Casimir bounds for Mn₈Fe₄ as a 12-site fragment of the simple cubic lattice

Sites 1, 6, 7, 12 are Fe³⁺ (s = 5/2); sites 2, 3, 4, 5, 8, 9, 10, 11 are Mn²⁺ (s = 5/2). H = Σ J Sᵢ·Sⱼ over 14 bonds (model values, cm⁻¹):
J = 20 on 5–6, 7–8
J = 10 on 1–2, 1–3, 10–12, 11–12
J = 6 on 4–8, 5–9
J = 1 on 2–5, 3–5, 4–5, 8–9, 8–10, 8–11
Bound E₀, the lowest of its 2.2×10⁹ energies, by splitting H into solvable pieces.

Bounds are rounded outwards (lower ones down, upper ones up). Gaps, the slack and its shares come from the printed numbers.

If H is a sum of pieces, E₀ is at least the sum of their lowest eigenvalues. S(A) sums the spins on the sites A, so S(A)² = Σ s(s+1) + 2Σ Sᵢ·Sⱼ. Two such spins of sizes a and b, coupled to c (written a ⊗ b → c), have S(A)·S(B) = [c(c+1) − a(a+1) − b(b+1)]/2. Images are under the 8 symmetries generated by (10 11), (2 3) and (1 12)(2 10)(3 11)(4 9)(5 8)(6 7).

Minimizing each bond, E₀ ≥ −4×10×(5/2)×(5/2 + 1) − 6×(5/2)×(5/2 + 1) − 2×6×(5/2)×(5/2 + 1) − 2×20×(5/2)×(5/2 + 1) = −857.5. That would need S₅·S(2,3,4,6,9) = −5×8.75 = −43.75, below its minimum −33.75.

A star is a site with some of its neighbours. A linear program shares the couplings among stars:
  S₅·S(2,3,4,6) ≥ −(5/2)×(10 + 1) = −27.5; likewise S₈·S(7,9,10,11)
  10 S₁·S(2,3) ≥ −10×(5/2)×(5 + 1) = −150; likewise S₁₂·S(10,11)
  6 S₅·S(6,9) ≥ −6×(5/2)×(5 + 1) = −90; likewise S₈·S(4,7)
  13 S₅·S₆ ≥ −13×(5/2)×(5/2 + 1) = −113.75; likewise S₇·S₈
Pairs in several pieces get their full J: 13 + 6 + 1 = 20 on 5–6 (and pairs equivalent by symmetry). So E₀ ≥ −2×27.5 − 2×150 − 2×90 − 2×113.75 = −762.5. Bicliques such as S(1,5)·S(2,3) gain nothing.

Any state's mean energy bounds E₀ from above. A collinear state with 2, 3, 4, 6, 7, 9, 10, 11 down satisfies every bond and gives −2×125 − 4×62.5 − 2×37.5 − 6×6.25 = −612.5. In a coupled state Sᵢ acts as gᵢS(A) (projection theorem), with g = 1 at first. Joining A to B adds the energy K times the product S(A)·S(B), where K = Σ J gᵢgⱼ over the bonds between them:
  Align S(2,3) to 5: g = 1/2.
  Align S(4,7) to 5: g = 1/2.
  Align S(6,9) to 5: g = 1/2.
  Align S(10,11) to 5: g = 1/2.
  S(10,11) with S₁₂, 5 ⊗ 5/2 → 5/2: product (8.75 − 30 − 8.75)/2 = −15, K = 2×10×(1/2) = 10, energy −150; g scales by (30 − 15)/8.75 = 12/7 and −5/7.
  S₅ with S(6,9), 5/2 ⊗ 5 → 5/2: product (8.75 − 8.75 − 30)/2 = −15, K = 20×(1/2) + 6×(1/2) = 13, energy −195; g scales by (8.75 − 15)/8.75 = −5/7 and 12/7.
  S₁ with S(2,3), 5/2 ⊗ 5 → 5/2: product (8.75 − 8.75 − 30)/2 = −15, K = 2×10×(1/2) = 10, energy −150; g scales by (8.75 − 15)/8.75 = −5/7 and 12/7.
  S(4,7) with S₈, 5 ⊗ 5/2 → 5/2: product (8.75 − 30 − 8.75)/2 = −15, K = 6×(1/2) + 20×(1/2) = 13, energy −195; g scales by (30 − 15)/8.75 = 12/7 and −5/7.
  S(1,2,3) with S(5,6,9), 5/2 ⊗ 5/2 → 5: product (30 − 8.75 − 8.75)/2 = 6.25, K = 2×1×(−5/7)×(6/7) = −60/49, energy −375/49; g scales by 1/2 and 1/2.
  S(1,2,3,5,6,9) with S(10,11,12), 5 ⊗ 5/2 → 15/2: product (63.75 − 30 − 8.75)/2 = 12.5, K = 0, energy 0; g scales by (30 + 12.5)/63.75 = 2/3 and 1/3.
  S(1,2,3,5,6,9,10,11,12) with S(4,7,8), 15/2 ⊗ 5/2 → 10: product (110 − 63.75 − 8.75)/2 = 18.75, K = 1×(−5/21)×(6/7) + 3×1×(−5/7)×(2/7) = −40/49, energy −750/49.
So E₀ ≤ −2×150 − 2×195 − 375/49 − 750/49 = −34935/49, with S = 10.

method | certified E₀ | relative gap to −727.93
14 bonds | ≥ −857.50 | 18%
+ 60 stars | ≥ −762.50 | 4.7%
+ 3 bicliques | ≥ −762.50 | 4.7%
+ mixtures of S(A)², S(B)², S(A)·S(B) on pairs, ≤ 6 connected sites, stars or bicliques (0.2 s) | ≥ −762.50 | 4.7%
SDP, ⟨O†O⟩ ≥ 0 for O linear in the spins (26 moments, <0.1 s) | ≥ −857.51 | 18%
SDP, O quadratic (654 moments, 0.6 s) | ≥ −728.86 | 0.13%
collinear | ≤ −612.50 | 16%
coupled | ≤ −712.95 | 2.1%
matrix-product state (63 multiplets kept, S = 10, 2 s) | ≤ −727.93 | 0

Uncertified ⟨Sᵢ·Sⱼ⟩, averaged over images, in the matrix-product state (coupled state in brackets): −7.49 (−7.50) on 1–2, −4.65 (−3.83) on 2–5, −4.91 (−3.83) on 4–5, −6.36 (−7.50) on 4–8, −8.09 (−7.50) on 5–6. The last split's slack, −727.93 + 762.5 = 34.57, divides among its pieces by how far their means in that state (from unrounded correlations) exceed their minima:
piece | mean | minimum | share with images
13 S₅·S₆ | −105.1 | −113.75 | 50%
S₅·S(2,3,4,6) | −22.3 | −27.5 | 30%
6 S₅·S(6,9) | −86.7 | −90 | 19%
10 S₁·S(2,3) | −149.88 | −150 | 1%